Is the CCSD density matrix that of any state? HAlNH with N–H1 at 2 Å, (10e, 10o)

The model geometry is linear, with these bond lengths in Å: Al–N 1.62; N–H1 1.00; Al–H2 1.56. From there N–H1 is set to 2 Å, the pieces moving rigidly. H is the Coulomb Hamiltonian of 10 electrons in the 10 natural orbitals of a ¹A₁ CASSCF/cc-pVDZ solution, with 6 inner orbitals (4 a₁, 1 b₁, 1 b₂) kept full. This finite model is defined by its integrals in double precision, and its lower bounds say nothing about the continuum.

Orbitals (C2v labels; main atomic weights):
1 (a₁): σ(Al–N); N 2s 64%, Al 3s 20%
2 (a₁): σ(Al–H2); H2 1s 48%, Al 3p 28%
3 (b₁), 4 (b₂): π(Al–N); N 2p 74%, Al 3p 25%
5 (a₁): σ(N–H1); N 2p 46%, H1 1s 45%
6 (a₁): σ*(N–H1); H1 1s 54%, N 2p 35%
7 (b₁), 8 (b₂): π*(Al–N); Al 3p 59%, N 2p 25%, non-valence 16%
9 (a₁): σ*(Al–N, Al–H2); Al 3s 58%, H2 1s 24%
10 (a₁): σ*(Al–N, Al–H2); Al 3p 57%, H2 1s 19%

The determinant Φ with occupations |2222200000⟩ lies at −297.2269 hartree. E is H's lowest singlet eigenvalue, in millihartree (mEh) from there, and −E will be called the correlation energy. Which positivity conditions do the CCSD moments break, and does that take the CCSD energy below E?

Energy bounds are rounded outwards (lower ones down, upper ones up), and the Hartree–Fock, MP2, CCSD and CCSD(T) energies towards E. The bounds' gaps, and the percentages that follow, come from the printed numbers.

⟨H⟩ is linear in the one- and two-electron density matrices (the moments), so its minimum under conditions that every state obeys is a lower bound, here certified in interval arithmetic. The minimizing moments are called the optimum. With annihilators a, occupations n = a†a and their total N, ⟨B†B⟩ ≥ 0 for any linear combination B of monomials aa (D), a†a† (Q) or a†a (G). For aaa (T1) or a†aa (T2), the three-electron terms cancel in ⟨B†B + BB†⟩ ≥ 0. The moments are spin-invariant, and obey the sum rules ⟨X(N − 10)⟩ = ⟨XS_z⟩ = 0 for X = 1 or a†a.

Full CI (5,180 ¹A₁ functions) gives a state Ψ with the leading weights |2222200000⟩ 0.791, |2222020000⟩ 0.115, |2211201100⟩ 0.013, |2202202000⟩ 0.010, |2220200200⟩ 0.010, |2022200020⟩ 0.0058. Ψ proves E ≤ −217.470 and is numerically exact, so a lower bound's gap to that is its own slack. MP2, CCSD (iterated from the CISD amplitudes) and CCSD(T) are floating-point values for the same H, on the restricted Hartree–Fock solution that Φ relaxes to. Its HOMO–LUMO gap is 0.39 hartree. In mEh from Φ, it lies at −1.377, MP2 at −195.528, CCSD at −211.894 and CCSD(T) at −215.143.

The CCSD moments are symmetrized matrix elements between its left (Λ) and right states. They obey the sum rules and give its energy, but since the two states differ, squares need not be positive. Like the optima, they are uncertified. In this selection, n with no arrow counts both spins, and S is an orbital's spin.
rounded mean of | Ψ | CCSD | DQG+T1+T2 | DQG
n₁ | 1.977 | 1.979 | 1.976 | 1.966
n₂ | 1.969 | 1.971 | 1.968 | 1.958
n₃, n₄ | 1.938 | 1.942 | 1.934 | 1.876
n₅ | 1.729 | 1.745 | 1.727 | 1.724
n₆ | 0.271 | 0.255 | 0.274 | 0.368
n₇, n₈ | 0.061 | 0.057 | 0.064 | 0.075
n₉ | 0.040 | 0.036 | 0.042 | 0.064
n₁₀ | 0.016 | 0.016 | 0.016 | 0.020
a†₆↑a†₆↓a₅↓a₅↑ | −0.326 | −0.320 | −0.326 | −0.309
a†₇↑a†₇↓a₃↓a₃↑ | −0.113 | −0.112 | −0.114 | −0.114
a†₉↑a†₉↓a₂↓a₂↑ | −0.084 | −0.082 | −0.084 | −0.093
S₃·S₇ | −0.015 | −0.013 | −0.015 | −0.015
S₃·S₄ | −0.006 | −0.006 | −0.007 | −0.011

An eigenvalue is the least value of a condition's mean square over B with coefficients of norm 1. For the CCSD moments:
condition | eigenvalue | its operator B
D | −0.00069 | 0.56 a₆↓a₆↑ − 0.47 a₇↓a₇↑ − 0.47 a₈↓a₈↑ − 0.29 a₉↓a₆↑ + 0.29 a₉↑a₆↓ + …
Q | −0.00062 | 0.60 a†₅↑a†₅↓ − 0.43 a†₃↑a†₃↓ − 0.43 a†₄↑a†₄↓ + 0.24 a†₁↑a†₅↓ − 0.24 a†₁↓a†₅↑ + …
G | −0.00088 | 0.55 a†₃↑a₇↓ + 0.55 a†₄↑a₈↓ + 0.50 a†₅↑a₆↓ − 0.22 a†₅↑a₉↓ − 0.15 a†₆↑a₅↓ + …
T1 | above −10⁻⁵ | –
T2 | −0.0030 | 0.48 n₆↓a₅↑ + 0.46 n₆↑a₅↑ − 0.43 a†₅↓a₆↓a₆↑ − 0.34 n₅↓a₅↑ + 0.14 n₇↑a₅↑ + …

CCSD violates D, for example on orbitals 3, 4 [π(Al–N)] and 7, 8 [π*(Al–N)]. Take B₁ = a₄↓a₃↑, B₂ = a₄↑a₃↓ and B₃ = a₈↓a₇↑.
rounded mean of | Ψ | CCSD
B₁†B₁ = n₃↑n₄↓ | 0.94537 | 0.94788
B₂†B₂ = n₃↓n₄↑ | 0.94537 | 0.94788
B₃†B₃ = n₇↑n₈↓ | 0.00768 | 0.00610
B₁†B₂ = a†₃↑a†₄↓a₄↑a₃↓ | −0.00410 | −0.00430
B₁†B₃ = a†₃↑a†₄↓a₈↓a₇↑ | −0.07404 | −0.07185
B₂†B₃ = a†₃↓a†₄↑a₈↓a₇↑ | 0.02869 | 0.02953
For B = 2B₁ − B₂ + 26B₃, the last column gives ⟨B†B⟩ = 4×0.94788 + 0.94788 + 676×0.00610 + 4×0.00430 − 104×0.07185 − 52×0.02953 = −0.12776, against 0.74289 in Ψ.

CCSD violates Q, for example on orbitals 3, 4 [π(Al–N)] and 7, 8 [π*(Al–N)]. Take B₁ = a†₇↑a†₈↓, B₂ = a†₇↓a†₈↑ and B₃ = a†₃↑a†₄↓.
rounded mean of | Ψ | CCSD
B₁†B₁ = (1−n₇↑)(1−n₈↓) = 1 − n₇↑ − n₈↓ + n₇↑n₈↓ | 0.94675 | 0.94909
B₂†B₂ = (1−n₇↓)(1−n₈↑) = 1 − n₇↓ − n₈↑ + n₇↓n₈↑ | 0.94675 | 0.94909
B₃†B₃ = (1−n₃↑)(1−n₄↓) = 1 − n₃↑ − n₄↓ + n₃↑n₄↓ | 0.00771 | 0.00610
B₁†B₂ = a₈↓a₇↑a†₇↓a†₈↑ = a†₇↓a†₈↑a₈↓a₇↑ | −0.00410 | −0.00430
B₁†B₃ = a₈↓a₇↑a†₃↑a†₄↓ = a†₃↑a†₄↓a₈↓a₇↑ | −0.07404 | −0.07185
B₂†B₃ = a₈↑a₇↓a†₃↑a†₄↓ = a†₃↑a†₄↓a₈↑a₇↓ | 0.02869 | 0.02953
For B = 2B₁ − B₂ + 26B₃, the last column gives ⟨B†B⟩ = 4×0.94909 + 0.94909 + 676×0.00610 + 4×0.00430 − 104×0.07185 − 52×0.02953 = −0.12171, against 0.77007 in Ψ.

CCSD violates G, for example on orbitals 3, 4 [π(Al–N)] and 7, 8 [π*(Al–N)]. Take B₁ = a†₇↑a₄↓ and B₂ = a†₃↑a₈↓.
rounded mean of | Ψ | CCSD
B₁†B₁ = n₄↓(1−n₇↑) = n₄↓ − n₄↓n₇↑ | 0.94535 | 0.94771
B₂†B₂ = (1−n₃↑)n₈↓ = n₈↓ − n₃↑n₈↓ | 0.00698 | 0.00532
B₁†B₂ = a†₄↓a₇↑a†₃↑a₈↓ = −a†₃↑a†₄↓a₈↓a₇↑ | 0.07404 | 0.07185
In the last column the cross term's size exceeds the Cauchy–Schwarz limit √(0.94771×0.00532) = 0.07101. For B = B₁ − 13B₂, ⟨B†B⟩ = 0.94771 + 169×0.00532 − 26×0.07185 = −0.02131, against 0.19993 in Ψ.

The lower bounds L are:
conditions | L | gap over −E | seconds
DQ | −2280.377 | 949% | 1.2
DQG | −251.791 | 16% | 1.6
DQG+T1 | −232.587 | 7.0% | 3.7
DQG+T1+T2 | −219.315 | 0.85% | 27
Each comes with an identity ⟨H⟩ − L = a sum of squares, which holds for any moments that obey the sum rules. Split by condition, the certificates found give, in mEh:
certificate | moments | D | Q | G | T1 | T2 | rounding | ⟨H⟩ − L
DQ | Ψ | 944.907 | 1117.999 | – | – | – | 0.001 | 2062.907
DQ | CCSD | 942.618 | 1125.865 | – | – | – | 0.000 | 2068.483
DQG | Ψ | 5.076 | 5.996 | 23.248 | – | – | 0.001 | 34.321
DQG | CCSD | 5.132 | 5.838 | 28.927 | – | – | 0.000 | 39.897
DQG+T1 | Ψ | 0.738 | 0.782 | 5.823 | 7.773 | – | 0.001 | 15.117
DQG+T1 | CCSD | 0.475 | 0.718 | 11.719 | 7.780 | – | 0.001 | 20.693
DQG+T1+T2 | Ψ | 0.016 | 0.070 | 0.555 | 0.031 | 1.172 | 0.001 | 1.845
DQG+T1+T2 | CCSD | 0.023 | 0.108 | 3.679 | 0.072 | 3.538 | 0.001 | 7.421

CCSD is at least 5.576 mEh above E (about 2.6% of −E), although no state has its moments. CCSD(T) is at least 2.327 mEh above E (about 1.1% of −E). MP2 is at least 21.942 mEh above E (about 10% of −E).